Two strictly correlated electrons in a dot of 13 squares

In the continuous plane, the density ρ is constant on unit squares, listed with their lowest corners: A (1,0) 0.2, B (2,0) 0.1, C (3,0) 0.1, D (0,1) 0.2, E (1,1) 0.3, F (2,1) 0.1, G (3,1) 0.1, H (4,1) 0.1, J (0,2) 0.1, K (1,2) 0.2, L (2,2) 0.2, M (3,2) 0.1, P (3,3) 0.2. Pairs at distance d repel with w = 1/d. V is the least mean repulsion of any plan, a joint distribution of the 2 positions with density ρ.

Bounds on V are rounded outwards (lower ones down, upper ones up). Gaps come from the printed numbers.

With ∫rρ = (4.4, 3.6) and ∫r²ρ ≈ 20.73, the mean d² of a pair is at most about 2(20.73 − 32.32/2) = 9.14, which would need a fixed centre of mass. As w is falling and convex in d², V ≥ 0.330.

A plan on cell centres becomes a continuous one, with the same distances, when all particles slide together across their cells. This one gives V ≤ 0.384:
probability | cells | d² | repulsion, rounded
0.2 | AL | 5 | 0.447
0.1 | BK | 5 | 0.447
0.1 | CK | 8 | 0.354
0.1 | DG | 9 | 0.333
0.1 | DM | 10 | 0.316
0.1 | EH | 9 | 0.333
0.2 | EP | 8 | 0.354
0.1 | FJ | 5 | 0.447

For a lower bound, take any plan and round each coordinate up or down at random, independently and without bias, to a mesh of spacing h. That adds a variance of h²/6 on average, so if w″ ≤ κ the repulsion rises by at most κh²/6 for each pair and axis, or κh²/3 in all. Lowering 1/d to (3c² − d²)/(2c³) for d < c makes κ = 2/c³. Whatever the plan, each cell's weight goes equally to its corners, giving node occupations m. So for any potential u on the nodes, the rounded plan costs at least the mesh bound, Σmu + min(repulsion − Σu), minimized over all their configurations. For h = 1 and c = 2.9, with an optimal u rounded:
y = 0, x = 1, 2, 3, 4: m = 0.05, 0.075, 0.05, 0.025; u = 0.075, 0.113, 0.096, 0.035
y = 1, x = 0, 1, 2, 3, 4, 5: m = 0.05, 0.175, 0.175, 0.1, 0.075, 0.025; u = 0.052, 0.15, 0.201, 0.172, 0.074, 0
y = 2, x = 0, 1, 2, 3, 4, 5: m = 0.075, 0.2, 0.2, 0.125, 0.075, 0.025; u = 0.069, 0.168, 0.221, 0.189, 0.091, 0.007
y = 3, x = 0, 1, 2, 3, 4: m = 0.025, 0.075, 0.1, 0.125, 0.075; u = 0.03, 0.106, 0.145, 0.128, 0.052
y = 4, x = 3, 4: m = 0.05, 0.05; u = 0.041, 0.002
Rounded down, Σmu is 0.2635 and the minimum is 0.0742, with particles at (2, 1) and (3, 4).

Finer meshes, with upper bounds from sliding plans across cells of side h (the best of which stands for V in gap/V), give
h | nodes | c | mesh bound | κh²/3, rounded up | V ≥ | V ≤ | gap/V | time
1 | 23 | 2.9 | 0.337 | 0.028 | 0.309 | 0.384 | 21% | 0.01 s
1/2 | 71 | 2.6 | 0.3562 | 0.0095 | 0.3467 | 0.3705 | 6.5% | 0.03 s
1/3 | 145 | 2.5 | 0.3600 | 0.0048 | 0.3552 | 0.3675 | 3.4% | 0.05 s
1/4 | 245 | 2.5 | 0.3607 | 0.0027 | 0.3580 | 0.3665 | 2.3% | 0.09 s
1/6 | 523 | 2.5 | 0.3612 | 0.0012 | 0.3600 | 0.3656 | 1.5% | 0.4 s
1/8 | 905 | 2.4 | 0.3629 | 0.0008 | 0.3621 | 0.3653 | 0.88% | 2 s

Averages over the finest plan (uncertified):
one electron in | its partner's position | distance
A, around (1.5, 0.5) | (2.5, 2.8) | 2.6
B, around (2.5, 0.5) | (1.4, 2.8) | 2.6
C, around (3.5, 0.5) | (1.4, 2.3) | 2.8
D, around (0.5, 1.5) | (3.1, 2.0) | 2.7
E, around (1.5, 1.5) | (3.9, 2.7) | 3.0
F, around (2.5, 1.5) | (0.7, 2.4) | 2.6
G, around (3.5, 1.5) | (0.7, 1.9) | 2.8
H, around (4.5, 1.5) | (1.6, 1.8) | 3.0
J, around (0.5, 2.5) | (2.8, 1.2) | 2.7
K, around (1.5, 2.5) | (3.0, 0.5) | 2.7
L, around (2.5, 2.5) | (1.1, 0.6) | 2.5
M, around (3.5, 2.5) | (1.0, 1.3) | 2.8
P, around (3.5, 3.5) | (1.7, 1.2) | 3.0